Temple's bound with a proved gap for a 10-site piece of the triangular lattice in the Hubbard model

The sites, with one orbital each, lie on a triangular grid:

       1
     2   3   4   5
       6       7
 8   9  10

The 13 nearest-neighbour bonds are 1–2–3–4–5, 8–9–10, 1–3, 2–6, 3–6, 4–7, 5–7, 6–9 and 6–10. The Hamiltonian is H = −t Σ hᵢⱼ + U Σ nᵢ↑nᵢ↓, where hᵢⱼ = Σσ (c†ᵢσ cⱼσ + h.c.) hops along a bond. Here t = 1 and U = 1, so energies are in units of t.

With eight electrons and total spin 0, this finite lattice model has 13,860 multiplets, with energies E₀ ≤ E₁ ≤ …. We bound E₀ from both sides, using only products of the Hamiltonian with vectors.

Bounds are rounded outwards: lower ones (including Temple's ρ) down, and upper ones (the mean energies) up. Differences and percentages come from the printed numbers.

Temple's inequality says that a state with mean energy m and variance σ² gives E₀ ≥ m − σ²/(ρ − m), provided that m < ρ ≤ E₁. It follows from ⟨(H − E₀)(H − ρ)⟩ ≥ 0. A Ritz value for E₁ is an upper bound, so it can't serve as ρ. But the repulsion is positive, so no level Eⱼ falls as U grows, and at U = 0 all are known. The one-electron levels are −2.9929, −2.0859, −1.6180, −0.2798, 0.3966, 0.6180, 1, 1.3649, 1.5501 and 2.0469. Listing their occupations from the lowest up, the free singlets begin:

level | occupations | energy
E₀ | 2222 | −13.9532
E₁ | 22211 | −13.2768
E₂ | 222101 | −13.0554
E₃ | 2221001 | −12.6734
E₄ | 22202 | −12.6004
E₅ | 222011 | −12.3790
E₆ | 22210001 | −12.3085
E₇ | 222002 | −12.1576
E₈ | 222100001 | −12.1233
E₉ | 2220101 | −11.9970
E₁₀ | 22121 | −11.9386
E₁₁ | 2220011 | −11.7756
E₁₂ | 221201 | −11.7172
E₁₃ | 22201001 | −11.6321
E₁₄ | 2221000001 | −11.6265
E₁₅ | 21221 | −11.4707
E₁₆ | 222010001 | −11.4469
E₁₇ | 22200101 | −11.4107
E₁₈ | 2220002 | −11.3936
E₁₉ | 2212001 | −11.3352
E₂₀ | 22112 | −11.2622
E₂₁ | 212201 | −11.2493
E₂₂ | 222001001 | −11.2255
E₂₃–E₂₄ | 221111 | −11.0408

The free E₁ gives ρ = −13.277, but at U = 1 the best trial state has m = −12.373950, which is above it. So start from E₂₃ ≥ −11.041 and raise U in steps, with the start and the steps planned from the numerical low spectrum up to the final U. Eⱼ ≥ x means that at most j levels lie below x, so finding i of them in a window under x leaves at most j − i below the window, there and at all larger U. Residuals verify each value to 10⁻⁴ (0.9 s in all, without the planning).

U | known | eigenvalues found below that | conclusion
0.1 | E₂₃ ≥ −11.041 | −11.0515, −11.0719, −11.0983, −11.1640, −11.1848, −11.2349, −11.2716, −11.2905 | E₁₅ ≥ −11.291
0.2 | E₁₅ ≥ −11.291 | −11.3089, −11.3208, −11.3605, −11.4584, −11.5925, −11.6470, −11.8023, −11.8202, −11.9675, −12.0329 | E₅ ≥ −12.033
0.3 | E₅ ≥ −12.033 | −12.0936 | E₄ ≥ −12.094
0.4 | E₄ ≥ −12.094 | −12.1117 | E₃ ≥ −12.112
0.6 | E₃ ≥ −12.112 | −12.1530 | E₂ ≥ −12.154
0.8 | E₂ ≥ −12.154 | −12.1612 | E₁ ≥ −12.162

So ρ = −12.162 is valid at U = 1, whereas such a chain from E₁₁ or E₁₅ is estimated to end near −12.56. The trial states are Lanczos vectors grown from the free ground singlet, which has Σ⟨nᵢ↑nᵢ↓⟩ = 0.1142 + 0.0982 + 0.1167 + 0.1261 + 2×0.1030 + 0.1748 + 0.5202 + 0.2023 + 0.1773 = 1.7358, and so m ≈ −13.9532 + 1×1.7358. The tridiagonal matrix begins with −12.22, −6.12, −5.71, −2.81, −1.72 on its diagonal and 0.87, 2.38, 4.15, 4.69 beside it. Lehmann's bound is Temple's for the vector of the same Krylov space that makes it highest. Widths are shares of the 0.156 that m gains in all.

Lanczos steps | m ≥ E₀ | σ² | ρ − m | Temple | width | Lehmann | width
0 | −12.21753 | 0.754 | 0.05553 | −25.8 | 8707% | −25.8 | 8707%
1 | −12.338 | 0.108 | 0.176 | −12.96 | 399% | −12.88 | 347%
2 | −12.357 | 0.0556 | 0.195 | −12.65 | 188% | −12.54 | 117%
3 | −12.365 | 0.0281 | 0.203 | −12.51 | 93% | −12.442 | 49%
4 | −12.369 | 0.0137 | 0.207 | −12.436 | 43% | −12.404 | 22%
6 | −12.3722 | 0.00438 | 0.2102 | −12.394 | 14% | −12.3814 | 5.9%
8 | −12.3732 | 0.00262 | 0.2112 | −12.386 | 8.2% | −12.3768 | 2.3%
10 | −12.3737 | 0.000940 | 0.2117 | −12.3782 | 2.9% | −12.3752 | 0.96%
12 | −12.37387 | 0.000189 | 0.21187 | −12.37477 | 0.58% | −12.37428 | 0.26%
15 | −12.373927 | 0.000074 | 0.211927 | −12.37428 | 0.23% | −12.374021 | 0.060%
20 | −12.373950 | 0.0000043 | 0.211950 | −12.373971 | 0.013% | −12.373960 | 0.0064%

Taking E₀ ≈ −12.373950, after two steps the upper bound is off by 0.017 and Temple's by 0.28. The inequality allows the admixed states to sit at ρ, 0.212 above E₀, while their typical excitation energy σ²/(m − E₀) is 0.0556/0.017 ≈ 3.3. The numerical E₁ ≈ −11.910 in place of ρ would narrow Temple's last bracket by a factor of 2.19. Temple's last bound is −12.373971, and Lehmann's best gives −12.373960 ≤ E₀ ≤ −12.373950. This singlet is nondegenerate, with the next at least 0.211950 higher.